# Decoupling the two spins with squares of Cholesky vectors: 6 electrons in 5 orbitals of lithium acetylide with its C2–C3–H angle at 125°

Lithium acetylide (C₂HLi, SMILES [Li]C#C, with its heavy atoms numbered from the left), with its C2–C3–H angle set to 125°. It lies in the xy plane. Bond lengths in Å: C2–C3 1.21. We keep 6 electrons in 5 localized RHF/cc-pVDZ orbitals, and freeze the other 10. Filled in the mean field: 1 = σ(C2–C3), 2 = π(C2–C3), 3 = πz(C2–C3). Empty: 4 = πz*(C2–C3), 5 = σ*(C2–C3). The exchange integrals (pq|pq) listed below are rounded up, to keep the repulsion positive.

H = Σ h_pq E_pq + ½ Σ (pq|rs) (E_pq E_rs − δ_qr E_ps), where E_pq = a†_p↑ a_q↑ + a†_p↓ a_q↓. It is defined by these rounded integrals, in millihartree, with h_pq = h_qp and (pq|rs) = (qp|rs) = (rs|pq). Any others are zero.
h11 = −3630, h22 = −2547, h33 = −2558, h44 = −2318, h55 = −1993, h12 = −66, h15 = 33, h25 = −79, h34 = 42
(11|11) = 771, (11|22) = 509, (11|33) = 527, (11|44) = 538, (11|55) = 698, (22|22) = 464, (22|33) = 410, (22|44) = 439, (22|55) = 498, (33|33) = 454, (33|44) = 471, (33|55) = 507, (44|44) = 520, (44|55) = 545, (55|55) = 685
(12|12) = 69, (13|13) = 78, (14|14) = 30, (15|15) = 128, (23|23) = 20, (24|24) = 22, (25|25) = 30, (34|34) = 128, (35|35) = 30, (45|45) = 47
(11|12) = 32, (11|15) = 3, (11|25) = 28, (11|34) = 3, (22|15) = −23, (22|25) = 17, (22|34) = −31, (33|12) = 15, (33|15) = 5, (33|25) = 15, (33|34) = 8, (44|12) = 11, (44|15) = −2, (44|25) = 13, (44|34) = −2, (55|12) = 25, (55|15) = 3, (55|25) = 20, (55|34) = 3
(12|15) = 18, (12|25) = −1, (12|34) = 19, (13|23) = −3, (13|24) = 18, (13|35) = 2, (13|45) = 54, (14|23) = 9, (14|24) = −6, (14|35) = 29, (14|45) = −1, (15|25) = 11, (15|34) = 96, (23|24) = −7, (23|35) = 6, (23|45) = −2, (24|35) = −3, (24|45) = 13, (25|34) = 12, (35|45) = 1

Proved bounds are rounded outwards, and the gaps between them come from the printed numbers. Means, estimates and other approximate numbers below are rounded one at a time, so a list of them can miss its exact total in the last digit, and one that shows as zero may just be small. The bounds and gains that are used to compare choices come from unrounded coefficients, so a proof with rounded ones can differ from them. Choices that are combined are tuned again together, so their gains do not simply add.

The aim is to bound the lowest energy E of 6 electrons from below. Every level has a state with three electrons of each spin. One spin then has 10 states, against 100 for both together. So the plan is to pay for the repulsion between opposite spins with squares, and to solve what is left for each spin exactly.

## A trial state

H is small enough to diagonalize numerically, so we use the ground state and its energy to choose a short trial state, allowing up to seven configurations and 26 determinants in all. For an upper bound, mix these configurations, where |↑2↓↑↓⟩ means a†_1↑ a†_2↑ a†_2↓ a†_3↓ a†_4↑ a†_5↓ acting on the vacuum, and so on:
φ1 = |22200⟩
φ2 = |22020⟩
φ3 = |↑2↑↓↓⟩ − 2|↑2↓↑↓⟩ + |↑2↓↓↑⟩ + |↓2↑↑↓⟩ − 2|↓2↑↓↑⟩ + |↓2↓↑↑⟩
φ4 = |02202⟩
φ5 = |20220⟩
φ6 = |2↑↑↓↓⟩ − |2↑↓↑↓⟩ − |2↓↑↓↑⟩ + |2↓↓↑↑⟩
φ7 = |22002⟩
The determinant |22200⟩ has the energy −2·3630 − 2·2547 − 2·2558 + 771 + 464 + 454 + 4·509 + 4·527 + 4·410 − 2·69 − 2·78 − 2·20 = −10331. By the Slater–Condon rules, the lower triangle of ⟨φi|H + 10331|φj⟩ is
φ1: 0
φ2: 128, 798
φ3: 576, 252, 26274
φ4: 128, 0, 252, 3238
φ5: 22, 20, 0, 0, 736
φ6: 54, 52, 12, 0, 10, 6534
φ7: 30, 47, −324, 78, 0, 10, 2277
Take ψ = 100 φ1 − 15 φ2 − 2 φ3 − 4 φ4 − 2 φ5 − φ6 − φ7. Then ⟨ψ|H + 10331|ψ⟩ = −371433 and ⟨ψ|ψ⟩ = 10298, so E ≤ −10331 − 371433/10298 ≤ −10367.0.

## The repulsion between the spins

For one spin, let δn1 be the occupation of orbital 1 less its value in φ1, let T12 = a†_1 a_2 + a†_2 a_1, and so on, and let X_pq be δn_p for p = q and T_pq for p < q. Then
H = −4581 + H↑ + H↓ + C, with C = Σ (pq|rs) X_pq↑ X_rs↓.
Here H↑ has all the terms that act only on up electrons, along with the mean field of the down electrons in φ1, and likewise H↓. Eliminate δn5, since the δn add up to zero, and factorize C by Cholesky's method, each time taking the largest remaining diagonal element among the T that excite φ1. With the vectors rounded, and their weights lowered to keep the rest positive,
C = 127 L1↑ L1↓ + 56 L2↑ L2↓ + 29 L3↑ L3↓ + 28 L4↑ L4↓ + 20 L5↑ L5↓ + 2 L6↑ L6↓ + C′
L1 = T15 − 0.2 δn2 + 0.02 δn3 − 0.04 δn4 + 0.14 T12 + 0.09 T25 + 0.75 T34
L2 = T34 − 0.26 δn2 + 0.05 δn3 − 0.02 δn4 + 0.1 T12 + 0.01 T15 + 0.06 T25
L3 = T14 + 0.3 T23 − 0.2 T24 + 0.97 T35 − 0.03 T45
L4 = T25 + 0.28 δn1 + 0.01 δn2 − 0.19 δn3 − 0.23 δn4 − 0.1 T12 − 0.02 T15
L5 = T24 + 0.86 T13 − 0.01 T14 − 0.25 T23 + 0.13 T35 + 0.62 T45
L6 = T35 − 0.1 T13 + 0.38 T14 − 0.75 T23 + 0.01 T24 + 0.1 T45
Exact elimination shows that the matrix of C′ is positive too, so C′ is a sum of more such terms.

## The plain squares

The square (L↑ + L↓)² shows that L↑ L↓ ≥ −½ L↑² − ½ L↓². Using this for every term cancels the repulsion within each spin too, and leaves each spin the one-electron operator
F = −3059 − 554 δn1 − 83.5 δn2 − 131 δn3 + 204.5 δn4 + 953 δn5 + 11 T12 + 4 T25 + 2 T34
Its lowest eigenvalue, rounded down and checked in exact arithmetic, gives Onsager's bound, E ≥ −4581 − 2·3059.1 = −10699.2, which is about 332.2 below the upper bound. In φ1, each T_ia from a filled to an empty orbital has ⟨T_ia²⟩ = 1, so these squares have the mean Σ (ia|ia) = 30 + 128 + 22 + 30 + 128 + 30 = 368.

## Squares that nearly vanish

Let A be the anti-Hermitian partner of L, with a†_i a_a − a†_a a_i in place of each such T_ia, and no other terms. Then L + A annihilates φ1. For any w > 0 and any y,
w |L↑ + y A↑ + L↓/4w|² = ½ L↑ L↓ + w |L↑ + y A↑|² + L↓²/16w,
where |B|² = B†B, and the same square with the spins exchanged pays for the other half. The plain square has w = ¼ and y = 0. With y near 1, a larger w lowers φ1 less, but lowers the state that L excites more. Suppose that L has the weight K, and that the state excited by its first T lies Δ above φ1 in F. If nothing else mattered, the best values would be w = √(Δ² + K²)/4K and y = Δ/√(Δ² + K²), and would raise the bound by K + Δ − √(Δ² + K²).

That estimate takes each vector alone, and ignores all other states and terms. The last column is what each really adds to those above it, with every w and y tuned (computed, not proved).

| vector | K | Δ | estimated w | estimated gain | computed gain |
| --- | --- | --- | --- | --- | --- |
| L1 | 127 | 1507 | 3.0 | 121.7 | 166.9 |
| L2 | 56 | 335.5 | 1.5 | 51.4 | 33.9 |
| L3 | 29 | 758.5 | 6.5 | 28.4 | 54.5 |
| L4 | 28 | 1036.5 | 9.3 | 27.6 | 26.1 |
| L5 | 20 | 288 | 3.6 | 19.3 | 13.0 |
| L6 | 2 | 1084 | 135.5 | 2.0 | 1.8 |

Treat L1, L2, L3, L4, L5 and L6, and keep the plain squares for the rest. Each spin is then left with the matrix F − Σ K (w |L + y A|² + L²/16w − ½ L²). Rounding can spoil the best w and y, so for a proof we tune them three times, with different safety margins, and keep the best rounded set.
Tuning gives (w, y) = (0.66, 0.89) for L1, (w, y) = (0.47, 0.85) for L2, (w, y) = (2.1, 1.03) for L3, (w, y) = (3.7, 0.99) for L4, (w, y) = (0.97, 0.92) for L5 and (w, y) = (1.82, 0.99) for L6. With one spin's occupations written in a row, the lowest diagonal elements of its matrix are then about
11100: −2909, 11010: −2887, 10110: −2798, 01110: −2549, 11001: −2212, 10101: −2373, 10011: −2616, 00111: −2263
Its lowest eigenvector has a weight of about 0.91 on the mean field, and its lowest eigenvalue is at least −2911. So E ≥ −4581 − 2·2911 = −10403.

The lower bound is at most 36.0 below the upper bound. Evaluating each nonnegative part in ψ shows where that slack lies.

| part | slack |
| --- | --- |
| the squares for L1 | 11.2 |
| the squares for L2 | 4.1 |
| the squares for L3 | 1.6 |
| the squares for L4 | 1.2 |
| the squares for L5 | 2.8 |
| the squares for L6 | 0.2 |
| the plain squares for the rest of C | 7.9 |
| each spin's matrix, above its lowest eigenvalue | 6.9 |
| rounding of the total and of the rows above | 0.1 |

We also tried measuring each X in the squares from a new centre, found by a numerical search. A proof with the new centres raises the bound by only about 1.2, so keep the simpler one.

## Result

So −10403.0 ≤ E ≤ −10367.0 is proved for this Hamiltonian. The window is 36.0 millihartree wide, against the 36 by which the upper bound lies below the mean-field determinant. Diagonalizing in floating point gives E ≈ −10368.2, which isn't part of the proof.

# The same method for 4 electrons in 4 orbitals of the cation CC1=[C+]O1

The cation C₃H₃O⁺ (SMILES CC1=[C+]O1, with its heavy atoms numbered from the left). Bond lengths in Å: C2–C3 1.42; C3–O, C2–O 1.31. We keep 4 electrons in 4 localized RHF/6-31G orbitals, and freeze the other 24. Filled in the mean field: 1 = sp(O), 2 = π(C2–C3–O). Empty: 3 = π*(C2–O), 4 = p(C3). The exchange integrals (pq|pq) listed below are rounded up, to keep the repulsion positive.

H = Σ h_pq E_pq + ½ Σ (pq|rs) (E_pq E_rs − δ_qr E_ps), where E_pq = a†_p↑ a_q↑ + a†_p↓ a_q↓. It is defined by these rounded integrals, in units of 5 millihartree, with h_pq = h_qp and (pq|rs) = (qp|rs) = (rs|pq). Any others are zero.
h11 = −653, h22 = −544, h33 = −333, h44 = −322, h23 = 77, h24 = 68, h34 = −47
(11|11) = 183, (11|22) = 125, (11|33) = 77, (11|44) = 74, (22|22) = 120, (22|33) = 86, (22|44) = 83, (33|33) = 111, (33|44) = 66, (44|44) = 117
(12|12) = 15, (13|13) = 5, (14|14) = 4, (23|23) = 19, (24|24) = 16, (34|34) = 4
(11|23) = −32, (11|24) = −28, (11|34) = 15, (22|23) = −21, (22|24) = −19, (22|34) = 9, (33|23) = 11, (33|24) = −9, (33|34) = −2, (44|23) = −8, (44|24) = 13, (44|34) = −1
(12|13) = −8, (12|14) = −7, (13|14) = 4, (23|24) = 8, (23|34) = −7, (24|34) = −6

The aim is to bound the lowest energy E of 4 electrons from below. Every level has a state with two electrons of each spin. One spin then has 6 states, against 36 for both together.

## A trial state

H is small enough to diagonalize numerically, so we use the ground state and its energy to choose a short trial state, allowing up to seven configurations and 26 determinants in all. For an upper bound, mix these configurations, where |20↑↓⟩ means a†_1↑ a†_1↓ a†_3↑ a†_4↓ acting on the vacuum, and so on:
φ1 = |2200⟩
φ2 = |2020⟩
φ3 = |2002⟩
φ4 = |20↑↓⟩ − |20↓↑⟩
φ5 = |2↑↓0⟩ − |2↓↑0⟩
φ6 = |2↑0↓⟩ − |2↓0↑⟩
φ7 = |02↑↓⟩ − |02↓↑⟩
The determinant |2200⟩ has the energy −2·653 − 2·544 + 183 + 120 + 4·125 − 2·15 = −1621. By the Slater–Condon rules, the lower triangle of ⟨φi|H + 1621|φj⟩ is
φ1: 0
φ2: 19, 241
φ3: 16, 4, 259
φ4: 16, −46, −44, 412
φ5: 0, 64, −12, 6, 220
φ6: 0, −14, 64, 14, −8, 220
φ7: 8, 0, 0, 30, 14, 16, 742
Take ψ = 100 φ1 − 9 φ2 − 7 φ3 − 6 φ4 + 2 φ5 + 2 φ6 − φ7. Then ⟨ψ|H + 1621|ψ⟩ = −39574 and ⟨ψ|ψ⟩ = 10220, so E ≤ −1621 − 39574/10220 ≤ −1624.87.

## The repulsion between the spins

For one spin, let δn1 be the occupation of orbital 1 less its value in φ1, let T12 = a†_1 a_2 + a†_2 a_1, and so on, and let X_pq be δn_p for p = q and T_pq for p < q. Then
H = −553 + H↑ + H↓ + C, with C = Σ (pq|rs) X_pq↑ X_rs↓.
Eliminate δn4, since the δn add up to zero, and factorize C by Cholesky's method, each time taking the largest remaining diagonal element among the T that excite φ1. With the vectors rounded, and their weights lowered to keep the rest positive,
C = 18.8 L1↑ L1↓ + 12.6 L2↑ L2↓ + 4.9 L3↑ L3↓ + 0.8 L4↑ L4↓ + C′
L1 = T23 − 1.26 δn1 − 0.68 δn2 + δn3 + 0.42 T24 − 0.37 T34
L2 = T24 − 2.45 δn1 − 2.1 δn2 − 2.36 δn3 + 0.01 T23 − 0.24 T34
L3 = T13 − 1.6 T12 + 0.8 T14
L4 = T14 − 0.84 T12 + 0.09 T13
Exact elimination shows that the matrix of C′ is positive too, so C′ is a sum of more such terms.

## The plain squares

The square (L↑ + L↓)² shows that L↑ L↓ ≥ −½ L↑² − ½ L↓². Using this for every term cancels the repulsion within each spin too, and leaves each spin the one-electron operator
F = −556 − 140.5 δn1 − 139 δn2 − 76.5 δn3 − 78.5 δn4 − 17 T23 − 16 T24 − 3.5 T34
Its lowest eigenvalue, rounded down and checked in exact arithmetic, gives Onsager's bound, E ≥ −553 − 2·564.23 = −1681.46, which is about 56.59 below the upper bound. In φ1, each T_ia from a filled to an empty orbital has ⟨T_ia²⟩ = 1, so these squares have the mean Σ (ia|ia) = 5 + 4 + 19 + 16 = 44.

## Squares that nearly vanish

The last column is what each really adds to those above it, with every w and y tuned (computed, not proved).

| vector | K | Δ | estimated w | estimated gain | computed gain |
| --- | --- | --- | --- | --- | --- |
| L1 | 18.8 | 62.5 | 0.9 | 16.03 | 15.03 |
| L2 | 12.6 | 60.5 | 1.2 | 11.30 | 13.63 |
| L3 | 4.9 | 64 | 3.3 | 4.71 | 14.21 |
| L4 | 0.8 | 62 | 19.4 | 0.79 | 0.81 |

Treat L1, L2, L3 and L4, and keep the plain squares for the rest.
Tuning gives (w, y) = (0.38, 1.02) for L1, (w, y) = (0.45, 1.26) for L2, (w, y) = (0.82, 1.47) for L3 and (w, y) = (0.77, 1.21) for L4. With one spin's occupations written in a row, the diagonal elements of its matrix are then about
1100: −542.2, 1010: −523.1, 0110: −518.8, 1001: −533.4, 0101: −518.1, 0011: −534.9
Its lowest eigenvector has a weight of about 0.94 on the mean field, and its lowest eigenvalue is at least −542.43. So E ≥ −553 − 2·542.43 = −1637.86.

The lower bound is at most 12.99 below the upper bound.

| part | slack |
| --- | --- |
| the squares for L1 | 3.79 |
| the squares for L2 | 3.55 |
| the squares for L3 | 4.10 |
| the squares for L4 | 0.20 |
| the plain squares for the rest of C | 0.75 |
| each spin's matrix, above its lowest eigenvalue | 0.61 |
| rounding of the total and of the rows above | −0.01 |

## Recentring

Each spin can now move away from the mean field without paying for the repulsion between the two spins' displacements. To make it pay, measure each X from a new centre x. Then
C = Σ (pq|rs) [(X↑ − x)_pq (X↓ − x)_rs + x_pq (X↑ + X↓ − x)_rs].
Treat the first term as before, with the same A, and give each spin its own linear term and half of the constant. The best centres are the means of the X in the lowest state, or mixture of states, that results.

In the present eigenvector, the largest means are about −0.06 for δn2, −0.09 for T23 and −0.46 for T24. A numerical search leads to the centres −0.07 for δn2, 0.03 for δn3, 0.04 for δn4, 0.05 for T23, 0.03 for T24 and 0.07 for T34.
Tuning gives (w, y) = (0.5, 0.91) for L1, (w, y) = (0.52, 0.93) for L2, (w, y) = (0.8, 1.02) for L3 and (w, y) = (1.16, 1) for L4. With one spin's occupations written in a row, the diagonal elements of its matrix are then about
1100: −539.7, 1010: −523.8, 0110: −506.8, 1001: −523.2, 0101: −506.9, 0011: −517.9
Its lowest eigenvector has a weight of about 0.27 on the mean field, and its lowest eigenvalue is at least −539.74. So E ≥ −553 − 2·539.74 = −1632.48.

The lower bound is at most 7.61 below the upper bound.

| part | slack |
| --- | --- |
| the squares for L1 | 2.45 |
| the squares for L2 | 2.57 |
| the squares for L3 | 1.62 |
| the squares for L4 | 0.12 |
| the plain squares for the rest of C | 0.77 |
| each spin's matrix, above its lowest eigenvalue | 0.08 |

## Result

So −1632.48 ≤ E ≤ −1624.87 is proved for this Hamiltonian. The window is 7.61 wide (about 38 millihartree), against the 3.87 by which the upper bound lies below the mean-field determinant. Diagonalizing in floating point gives E ≈ −1624.98, which isn't part of the proof.

# The same method for 8 electrons in 6 orbitals of the molecule S=[Si]1CO1 with its S–Si bond stretched to 2.30 Å

The molecule CH₂OSSi (SMILES S=[Si]1CO1), with its S–Si bond stretched from 1.98 to 2.30 Å. Its heavy atoms lie in the xy plane. We keep 8 electrons in 6 localized RHF/cc-pVDZ orbitals, and freeze the other 38. Filled in the mean field: 1 = s(S), 2 = σ(S–Si), 3 = pz(S), 4 = p(S). Empty: 5 = σ*(S–Si), 6 = pz(Si). The exchange integrals (pq|pq) listed below are rounded up, to keep the repulsion positive.

H = Σ h_pq E_pq + ½ Σ (pq|rs) (E_pq E_rs − δ_qr E_ps), where E_pq = a†_p↑ a_q↑ + a†_p↓ a_q↓. It is defined by these rounded integrals, in millihartree, with h_pq = h_qp and (pq|rs) = (qp|rs) = (rs|pq). Any others are zero.
h11 = −3519, h22 = −3007, h33 = −2943, h44 = −2986, h55 = −2704, h66 = −1907, h12 = −252, h14 = 3, h15 = −125, h25 = −392, h36 = 305, h45 = 7
(11|11) = 536, (11|22) = 322, (11|33) = 431, (11|44) = 446, (11|55) = 396, (11|66) = 225, (22|22) = 471, (22|33) = 339, (22|44) = 336, (22|55) = 399, (22|66) = 327, (33|33) = 416, (33|44) = 381, (33|55) = 362, (33|66) = 248, (44|44) = 437, (44|55) = 366, (44|66) = 231, (55|55) = 402, (55|66) = 285, (66|66) = 347
(12|12) = 23, (13|13) = 82, (14|14) = 89, (15|15) = 65, (16|16) = 16, (23|23) = 27, (24|24) = 23, (25|25) = 90, (26|26) = 35, (34|34) = 23, (35|35) = 20, (36|36) = 41, (45|45) = 20, (46|46) = 4, (56|56) = 23
(11|12) = 1, (11|15) = −29, (11|25) = 100, (11|36) = −86, (11|45) = −1, (22|12) = 34, (22|14) = −1, (22|15) = 61, (22|25) = −19, (22|36) = 9, (22|45) = −1, (33|12) = 22, (33|15) = 19, (33|25) = 63, (33|36) = −62, (33|45) = −1, (44|12) = 22, (44|15) = 16, (44|25) = 71, (44|36) = −56, (44|45) = −1, (55|12) = 22, (55|15) = 28, (55|25) = 36, (55|36) = −26, (55|45) = −1, (66|12) = 4, (66|15) = 31, (66|24) = 1, (66|25) = −51, (66|36) = 35, (66|45) = −1
(12|15) = 34, (12|25) = 14, (12|36) = −3, (13|16) = −34, (13|23) = 19, (13|26) = 4, (13|35) = 12, (13|56) = −7, (14|24) = 19, (14|45) = 12, (15|25) = −5, (15|36) = 11, (16|23) = −9, (16|26) = −7, (16|35) = −2, (16|56) = 6, (23|26) = 18, (23|35) = 10, (23|56) = −20, (24|45) = 12, (25|36) = −47, (26|35) = −10, (26|46) = 1, (26|56) = −25, (34|46) = −7

The aim is to bound the lowest energy E of 8 electrons from below. Every level has a state with four electrons of each spin. One spin then has 15 states, against 225 for both together.

## A trial state

H is small enough to diagonalize numerically, so we use the ground state and its energy to choose a short trial state, allowing up to seven configurations and 26 determinants in all. For an upper bound, mix these configurations, where |22↑20↓⟩ means a†_1↑ a†_1↓ a†_2↑ a†_2↓ a†_3↑ a†_4↑ a†_4↓ a†_6↓ acting on the vacuum, and so on:
φ1 = |222200⟩
φ2 = |2↑↑2↓↓⟩ + |2↑↓2↑↓⟩ − 2|2↑↓2↓↑⟩ − 2|2↓↑2↑↓⟩ + |2↓↑2↓↑⟩ + |2↓↓2↑↑⟩
φ3 = |202220⟩
φ4 = |022220⟩
φ5 = |220202⟩
φ6 = |22↑20↓⟩ − |22↓20↑⟩
φ7 = |↑2↑2↓↓⟩ − |↑2↓2↓↑⟩ − |↓2↑2↑↓⟩ + |↓2↓2↑↑⟩
The determinant |222200⟩ has the energy −2·3519 − 2·3007 − 2·2943 − 2·2986 + 536 + 471 + 416 + 437 + 4·322 + 4·431 + 4·446 + 4·339 + 4·336 + 4·381 − 2·23 − 2·82 − 2·89 − 2·27 − 2·23 − 2·23 = −14564. By the Slater–Condon rules, the lower triangle of ⟨φi|H + 14564|φj⟩ is
φ1: 0
φ2: 282, 8250
φ3: 90, 162, 981
φ4: 65, 0, 23, 1336
φ5: 41, 162, 0, 0, 685
φ6: 0, 678, 0, 0, 194, 500
φ7: −48, 918, 0, −58, −58, −60, 4018
Take ψ = 50 φ1 − 2 φ2 − 4 φ3 − 2 φ4 − 3 φ5 + 4 φ6 + φ7. Then ⟨ψ|H + 14564|ψ⟩ = −64449 and ⟨ψ|ψ⟩ = 2613, so E ≤ −14564 − 64449/2613 ≤ −14588.6.

## The repulsion between the spins

For one spin, let δn1 be the occupation of orbital 1 less its value in φ1, let T12 = a†_1 a_2 + a†_2 a_1, and so on, and let X_pq be δn_p for p = q and T_pq for p < q. Then
H = −6370 + H↑ + H↓ + C, with C = Σ (pq|rs) X_pq↑ X_rs↓.
Eliminate δn6, since the δn add up to zero, and factorize C by Cholesky's method, each time taking the largest remaining diagonal element among the T that excite φ1. Stop at a limit of seven vectors. With the vectors rounded, and their weights lowered to keep the rest positive,
C = 89 L1↑ L1↓ + 64 L2↑ L2↓ + 34 L3↑ L3↓ + 19 L4↑ L4↓ + 17 L5↑ L5↓ + 15 L6↑ L6↓ + 13 L7↑ L7↓ + C′
L1 = T25 + 1.68 δn1 + 0.36 δn2 + 1.27 δn3 + 1.36 δn4 + 0.97 δn5 + 0.16 T12 − 0.06 T15 − 0.52 T36
L2 = T15 − 0.79 δn1 + 0.49 δn2 − 0.08 δn3 − 0.12 δn4 + 0.03 δn5 + 0.54 T12 + 0.01 T25 + 0.13 T36
L3 = T26 + 0.11 T13 − 0.2 T16 + 0.51 T23 − 0.29 T35 + 0.03 T46 − 0.71 T56
L4 = T45 + 0.6 T14 + 0.6 T24
L5 = T35 + 0.76 T13 − 0.23 T16 + 0.88 T23 − 0.01 T26 + 0.02 T46 − 0.41 T56
L6 = T36 − 2.31 δn1 − 0.85 δn2 − 2.37 δn3 − 1.71 δn4 − 1.03 δn5 − 0.01 T12 − 0.01 T15 − 0.05 T25
L7 = T16 − 2.2 T13 − 0.15 T23 − 0.02 T26 + 0.02 T46 − 0.03 T56
Exact elimination shows that the matrix of C′ is positive too, so C′ is a sum of more such terms.

## The plain squares

The square (L↑ + L↓)² shows that L↑ L↓ ≥ −½ L↑² − ½ L↓². Using this for every term cancels the repulsion within each spin too, and leaves each spin the one-electron operator
F = −4242.5 − 454.5 δn1 − 405.5 δn2 − 113.5 δn3 − 84 δn4 + 32 δn5 − 78 δn6 − 124.5 T12 + T14 − 12.5 T15 − 0.5 T24 + 14 T25 − 60 T36
Its lowest eigenvalue, rounded down and checked in exact arithmetic, gives Onsager's bound, E ≥ −6370 − 2·4288.4 = −14946.8, which is about 358.2 below the upper bound. In φ1, each T_ia from a filled to an empty orbital has ⟨T_ia²⟩ = 1, so these squares have the mean Σ (ia|ia) = 65 + 16 + 90 + 35 + 20 + 41 + 20 + 4 = 291.

## Squares that nearly vanish

The last column is what each really adds to those above it, with every w and y tuned (computed, not proved).

| vector | K | Δ | estimated w | estimated gain | computed gain |
| --- | --- | --- | --- | --- | --- |
| L1 | 89 | 437.5 | 1.3 | 80.0 | 65.3 |
| L2 | 64 | 486.5 | 1.9 | 59.8 | 55.9 |
| L3 | 34 | 327.5 | 2.4 | 32.2 | 6.9 |
| L4 | 19 | 116 | 1.5 | 17.5 | 15.8 |
| L5 | 17 | 145.5 | 2.2 | 16.0 | 2.0 |
| L6 | 15 | 35.5 | 0.6 | 12.0 | 6.5 |
| L7 | 13 | 376.5 | 7.2 | 12.8 | 49.2 |

Treat L1, L2, L3, L4, L6 and L7, and keep the plain squares for the rest.
Tuning gives (w, y) = (0.3, 0.81) for L1, (w, y) = (0.68, 0.98) for L2, (w, y) = (0.32, 0.89) for L3, (w, y) = (0.51, 0.99) for L4, (w, y) = (0.26, 0.71) for L6 and (w, y) = (0.51, 3.12) for L7. With one spin's occupations written in a row, the lowest diagonal elements of its matrix are then about
111100: −4187, 111010: −4164, 110110: −4123, 111001: −4188, 110101: −4185, 110011: −4165, 011011: −4068, 010111: −4026
Its lowest eigenvector has a weight of about 0.18 on the mean field, and its lowest eigenvalue is at least −4189.5. So E ≥ −6370 − 2·4189.5 = −14749.

The lower bound is at most 160.4 below the upper bound.

| part | slack |
| --- | --- |
| the squares for L1 | 25.7 |
| the squares for L2 | 8.3 |
| the squares for L3 | 13.8 |
| the squares for L4 | 4.7 |
| the squares for L6 | 11.2 |
| the squares for L7 | 55.4 |
| the plain squares for the rest of C | 30.0 |
| each spin's matrix, above its lowest eigenvalue | 11.3 |

## Recentring

Each spin can now move away from the mean field without paying for the repulsion between the two spins' displacements. To make it pay, measure each X from a new centre x.

In the present eigenvector, the largest means are about −0.80 for δn3, 0.80 for δn6 and −0.73 for T36. With every vector treated, and the centres tuned to suit, going back to the plain square would lose about 6.7 for L5 (computed, not proved). So treat L5 too. For that choice, a numerical search leads to the centres −0.01 for δn1, −0.02 for δn2, −0.15 for δn3, −0.02 for δn4, 0.06 for δn5, 0.14 for δn6, 0.03 for T12, −0.05 for T15, 0.16 for T25, 0.13 for T36 and 0.01 for T45.
Tuning gives (w, y) = (0.42, 0.8) for L1, (w, y) = (0.75, 0.88) for L2, (w, y) = (0.55, 1.03) for L3, (w, y) = (0.81, 0.93) for L4, (w, y) = (0.39, 0.79) for L5, (w, y) = (0.31, 0.88) for L6 and (w, y) = (0.41, 1.28) for L7. With one spin's occupations written in a row, the lowest diagonal elements of its matrix are then about
111100: −4147, 111010: −4138, 110110: −4085, 111001: −4141, 110101: −4140, 110011: −4147, 101011: −3973, 100111: −3948
Its lowest eigenvector has a weight of about 0.80 on the mean field, and its lowest eigenvalue is at least −4149.5. So E ≥ −6370 − 2·4149.5 = −14669.

The lower bound is at most 80.4 below the upper bound.

| part | slack |
| --- | --- |
| the squares for L1 | 14.2 |
| the squares for L2 | 8.4 |
| the squares for L3 | 7.8 |
| the squares for L4 | 3.2 |
| the squares for L5 | 6.1 |
| the squares for L6 | 10.6 |
| the squares for L7 | 6.5 |
| the plain squares for the rest of C | 14.7 |
| each spin's matrix, above its lowest eigenvalue | 8.9 |

## Result

So −14669.0 ≤ E ≤ −14588.6 is proved for this Hamiltonian. The window is 80.4 millihartree wide, against the 24.6 by which the upper bound lies below the mean-field determinant. Diagonalizing in floating point gives E ≈ −14593.8, which isn't part of the proof.